The saturation field of the spin-(1, ½) Heisenberg dimerized J₁–J₂ chain

Each cell n ∈ ℤ has spins aₙ and bₙ of lengths 1 and ½ (ħ = 1), and

H = H₀ − h Sᶻ_total, with H₀ = Σₙ [aₙ·bₙ + 1.5 bₙ·aₙ₊₁ + 0.5 (aₙ·aₙ₊₁ + bₙ·bₙ₊₁)].

Bracket h_sat, the least h at which the polarized state is a ground state.

Upper bounds are rounded up.

The polarized state has ⟨H₀⟩ = 1/2 + 1.5 × 1/2 + 0.5 × 1 + 0.5 × 1/4 = 1.875 per cell. A magnon (one spin lowered by a step) of momentum k costs an eigenvalue of h + T, where the Hermitian matrix T has

T_aa = −2.25 + cos k, T_bb = −3 + 0.5 cos k, T_ab = √2 (0.5 + 0.75 e^(−ik)).

With u = cos k, det(h + T) = h² + 1.5uh − 5.25h + 0.5u² − 5.625u + 5.125. This is h(h − 3.75) at k = 0 and (h − 3)(h − 3.75) at k = π. Over all k, the largest root in h occurs at k ≈ 0.610π. Below it a magnon lowers the energy, so h_sat ≥ h₁ = (51 − 4√77)/4 ≈ 3.975036.

For each spin let ν = s − Sᶻ and β = S⁺/√(2s). Then, summing the quadratic form over sites, H = const + β†(h + T)β + V, with

V = Σₙ [ν(aₙ)ν(bₙ) + 1.5 ν(bₙ)ν(aₙ₊₁) + 0.5 [ν(aₙ)ν(aₙ₊₁) + ν(bₙ)ν(bₙ₊₁)] + (h − 2.25) ν(aₙ)(ν(aₙ) − 1)/2].

Every part is nonnegative at h₁, so h_sat = h₁ exactly.

For comparison, H is the sum of the translates of

K = a₂·b₂ + (3/4) (b₁·a₂ + b₂·a₃) + (1/2) (a₂·a₃ + b₁·b₂) − h[(1/2) (aᶻ₂ + aᶻ₃ + bᶻ₁ + bᶻ₂)],

whose polarized state lies below all its states with 1, 2, 3 and 4 magnons beyond h ≈ 4.9701, 3.636, 2.500 and 1.818 respectively (no larger number needs more than the highest of these), so h_sat ≤ 4.971. Adding to K the best terms that cancel between translates gives 3.97504.

With coupling g on aₙ·aₙ₊₁ + bₙ·bₙ₊₁, the cluster b₁…a₄ confirms each h₁ as h_sat to 0.00001:

g | h₁ | reached at
−0.5 | 3.75 | k = 0
0.25 | 3.75 | k = 0
0.75 | (39 − 12√3)/4 ≈ 4.5538 | k ≈ 0.797π
1 | (39 + √17)/8 ≈ 5.3904 | k = π
1.5 | (51 + √57)/8 ≈ 7.3187 | k = π
2 | (63 + √129)/8 ≈ 9.2947 | k = π